Two-mode Dicke model of 10 qubits with a direct dipole coupling

N = 10 qubits with Pauli matrices X, Y, Z couple to two untruncated modes through q = a + a†, q′ = b + b† and y = ΣXᵢ/√N. In units of a's quantum,
H = a†a + 2.25b†b + 2ΣZᵢ + 0.6qy + 0.3q′y − 0.1y².
Enclose the ground energy E over all spin sectors, and ⟨q²⟩.

Bounds and percentage ranges are rounded outwards (lower ends down, upper ends up), and product states' energies are rounded up. Gaps and percentage errors come from the printed numbers.

With |A|² = A†A, a†a = |a − a†|²/4 + q²/4 − 1/2, so the commuting coordinates x = (q, q′, y) have the potential xᵀKx/4, with K = [1, 0, 1.2; 0, 2.25, 0.6; 1.2, 0.6, −0.4]. The qubits' splitting is Δ = 4. If their total spin were an oscillator (Holstein–Primakoff), the squared frequencies would be the eigenvalues of diag(1, 2.25, 4)(K + diag(0, 0, 4)), so z³ − 20.4625z² + 83.3625z − 40.5 = 0 and z ≈ 0.561, 4.77, 15.1. The unrounded roots estimate E as (Σ√z − 7.25)/2 − 20 ≈ −20.21343. A product state with ⟨X⟩ = 0, and each mode in its best Gaussian state, gives E ≤ −20.10000. Ritz's method on 19470 permutation-symmetric states about it gives E ≤ −20.21047, a gain of C ≈ 0.110.

From below, subtract |A|²/4 for one operator A on each mode and each qubit, as if the ground state were a Gaussian in x.
For a: A = (a − a†) + 0.85q − 0.03q′ + 0.26y. Its commutator leaves (0.85 − 1)/2 = −0.075.
For b: A = 1.5(b − b†) − 0.05q + 1.48q′ + 0.15y. Its commutator leaves (2.22 − 2.25)/2 = −0.015.
For a qubit: A = −icY + 2.02(X − y/√10) + (0.52q + 0.2q′ + 1.89y)/√10. Its own X has the weight 2.02 + (1.89 − 2.02)/10 = 2.007, so c = 4/2.007 ≈ 1.993024 makes the commutator supply 2Z. In the sum over the group, Σ(X − y/√N)² = N − y² and its cross terms cancel, so the group costs 10(c² + 2.02²)/4 ≤ 20.13137.
Let W's rows be the linear forms in x that end each A. What is left of K is
K + diag(0, 0, 2.02²) − WᵀW = [0.0046, −0.0045, 0.0037; −0.0045, 0.0187, 0.0078; 0.0037, 0.0078, 0.0182].
That is positive semidefinite, with the nonzero pivots 0.0046, 0.014, 0.0061, so E ≥ −0.075 − 0.015 − 20.13137 = −20.22137.

With more digits, and with parts of W left out:
restriction | lower bound | gap/C | time
no x in the modes' A (adiabatic) | −21.728 | 14 | 9 ms
W diagonal | −21.281 | 9.7 | 8 ms
no q or q′ in the qubits' A | −20.572 | 3.3 | 9 ms
no y in the modes' A | −20.243 | 0.30 | 10 ms
no restriction | −20.21115 | 0.0062 | 9 ms
The oscillator estimate is too low by 2.0% to 2.7% of C.

Re-optimized squares give H + 0.01q² ≥ −20.19848 and H − 0.01q² ≥ −20.22425. Subtracting E ≤ −20.21047 and dividing shows 1.199 ≤ ⟨q²⟩ ≤ 1.378 in the ground state, where a's vacuum has 1.

With one thing changed, and C taken afresh in each row:
change | product state's ⟨X⟩ | its energy | oscillator estimate | E | gap/C
mode–qubit couplings × 0.25 | 0 | −20.1000000 | −20.1086088 | [−20.1082582, −20.1082549] | 4.0e-4
× 0.5 | 0 | −20.100000 | −20.127145 | [−20.126576, −20.126546] | 0.0011
× 0.75 | 0 | −20.10000 | −20.16039 | [−20.15932, −20.15915] | 0.0029
× 1.5 | 0 | −20.100 | −20.565 | [−20.464, −20.439] | 0.074
× 2 | 0.806 | −22.917 | unstable | [−23.331, −23.011] | 3.4
each N × 4 | 0 | −80.10000 | −80.21343 | [−80.21285, −80.21266] | 0.0017
each N × 20 | 0 | −400.100000 | −400.213433 | [−400.213319, −400.213276] | 3.8e-4